Ground-state bootstrap of two planar rotors with antiferromagnetic coupling

The angles φⱼ have period 2π, and nⱼ = −i ∂/∂φⱼ has no cut-off. H = n₁² + 2n₂² + V, with
  V = 4 cos φ₁ + 4 cos φ₂ + cos(φ₁ − φ₂) − 4 cos 3φ₁ − 4 cos 3φ₂.
Bound the ground energy E₀ on both sides.

Bounds, including derived ones, are rounded outwards (lower ones down, upper ones up). Gaps and growth factors come from the printed numbers.

The ground state is invariant under (φ₁, φ₂) → (−φ₁, −φ₂). For an angle θ, write i[H, θ] = 2κm with [θ, m] = i, and V′ = i[m, V]. The stationarity of m sin tθ is the recursion 2κt⟨m cos tθ m⟩ = ⟨V′ sin tθ⟩ − ½κt³⟨cos tθ⟩. For instance, at t = 1:
  θ = 3φ₁: κ = 9, m = (1/3)n₁, V′ = (−4 sin φ₁ − sin(φ₁ − φ₂) + 12 sin 3φ₁)/3
    ⟨m cos θ m⟩ = (12 − 4⟨cos 2φ₁⟩ − 27⟨cos 3φ₁⟩ − ⟨cos(2φ₁ + φ₂)⟩ + 4⟨cos 4φ₁⟩ + ⟨cos(4φ₁ − φ₂)⟩ − 12⟨cos 6φ₁⟩)/108
  θ = φ₁: κ = 1, m = n₁, V′ = −4 sin φ₁ − sin(φ₁ − φ₂) + 12 sin 3φ₁
    ⟨m cos θ m⟩ = −1 − 0.25⟨cos φ₁⟩ − 0.25⟨cos φ₂⟩ + 4⟨cos 2φ₁⟩ + 0.25⟨cos(2φ₁ − φ₂)⟩ − 3⟨cos 4φ₁⟩
  θ = φ₁ − φ₂: κ = 3, m = (n₁ − 2n₂)/3, V′ = (−4 sin φ₁ + 8 sin φ₂ − 3 sin(φ₁ − φ₂) + 12 sin 3φ₁ − 24 sin 3φ₂)/3
    ⟨m cos θ m⟩ = (−3 − 8⟨cos φ₁⟩ − 4⟨cos φ₂⟩ − 9⟨cos(φ₁ − φ₂)⟩ + 12⟨cos(2φ₁ + φ₂)⟩ + 4⟨cos(2φ₁ − φ₂)⟩ + 24⟨cos(φ₁ + 2φ₂)⟩ + 8⟨cos(φ₁ − 2φ₂)⟩ + 3⟨cos(2φ₁ − 2φ₂)⟩ − 12⟨cos(4φ₁ − φ₂)⟩ − 24⟨cos(φ₁ − 4φ₂)⟩)/36

For a real periodic F, H is the local energy ε = (H exp F)/exp F plus a positive form in the operators ∂ⱼ − ∂ⱼF. Take
  F = −0.69 cos φ₁ − 0.58 cos φ₂ − 0.21 cos(φ₁ − φ₂) + 0.31 cos 3φ₁ + 0.18 cos 3φ₂
  ∂₁F = 0.69 sin φ₁ + 0.21 sin(φ₁ − φ₂) − 0.93 sin 3φ₁
  ∂₂F = 0.58 sin φ₂ − 0.21 sin(φ₁ − φ₂) − 0.54 sin 3φ₂
  ε = −1.36465 + 3.0664 cos φ₁ + 2.6951 cos φ₂ + 0.87975 cos 2φ₁ + 0.37 cos(φ₁ − φ₂) + 0.9628 cos 2φ₂ − 1.21 cos 3φ₁ + 0.1953 cos(2φ₁ + φ₂) + 0.1449 cos(2φ₁ − φ₂) + 0.2268 cos(φ₁ + 2φ₂) + 0.2436 cos(φ₁ − 2φ₂) − 0.76 cos 3φ₂ − 0.6417 cos 4φ₁ + 0.06615 cos(2φ₁ − 2φ₂) − 0.6264 cos 4φ₂ − 0.1953 cos(4φ₁ − φ₂) − 0.2268 cos(φ₁ − 4φ₂) + 0.43245 cos 6φ₁ + 0.2916 cos 6φ₂
A sum of squares proves ε ≥ −6.3, so E₀ ≥ −6.3.

At level L, an operator O combines products of up to L of V's exponentials, and of up to L − 1 with one nⱼ. Every state has ⟨O†O⟩ ≥ 0, and the ground state is stationary and has ⟨O†[H, O]⟩ ≥ 0 too. The least and greatest ⟨H⟩ that they allow bound E₀, by exactly checked semidefinite duals. The gap is from the lower bound to the best trial energy, relative to the energy gained from V, −E₀ ≈ 4.97.

L | operators | lower, from ⟨O†O⟩ alone | lower | upper | gap | seconds
1 | 13 | −6.53 | −5.70 | none | 0.15 | 0.08
2 | 73 | −4.992 | −4.9677 | 2.25 | 4.2×10⁻⁴ | 5

Trial states give E₀ ≤ −4.879 (a product state) and E₀ ≤ −4.9656 (all |nⱼ| ≤ 15). With constraints left out at level 2:

restriction | lower | distance from the best trial energy grows by
no product of two exponentials | −5.14 | ×83
no new operator uses φ₁ | −5.014 | ×23
no new operator uses φ₁ − φ₂ | −4.9712 | ×2.7
no new operator uses 3φ₂ | −5.015 | ×24
no new operator uses φ₂ | −5.019 | ×25

The constraints bound other means too. The last two columns are uncertified.

mean of | certified at level 2, with ⟨H⟩ ≤ the trial energy | an optimum of ⟨O†O⟩ ≥ 0 at level 1 | product state
cos(φ₁ − φ₂) | [0.174, 0.221] | −0.099 | 0.38
cos 3φ₁ | [0.345, 0.368] | 0.47 | 0.34
cos 3φ₂ | [0.197, 0.211] | 0.38 | 0.19
cos φ₁ | [−0.6171, −0.6081] | −0.60 | −0.62
cos φ₂ | [−0.612, −0.599] | −0.58 | −0.62
n₁² | [0.930, 0.999] | 0.78 | 0.90
n₁n₂ | [0.0426, 0.0519] | −0.0097 | 0 within 10⁻⁴
n₂² | [0.476, 0.511] | 0.45 | 0.45

The mean of cos(φ₁ − φ₂) is provably positive, so that term is frustrated. O = −sin φ₁ + 0.2 sin φ₂ + 0.1 sin(φ₁ − φ₂) − 0.1 sin 3φ₁ has zero mean, ⟨O[H, O]⟩ ≤ 0.553 and ⟨O²⟩ ≥ 0.734, so E₁ − E₀ ≤ 0.754 (diagonalization gives 0.699). The harmonic approximation min V + ½Σω, with min V ≈ −12.674 and ω ≈ 8.70, 12.31, gives −2.169, which is provably too high.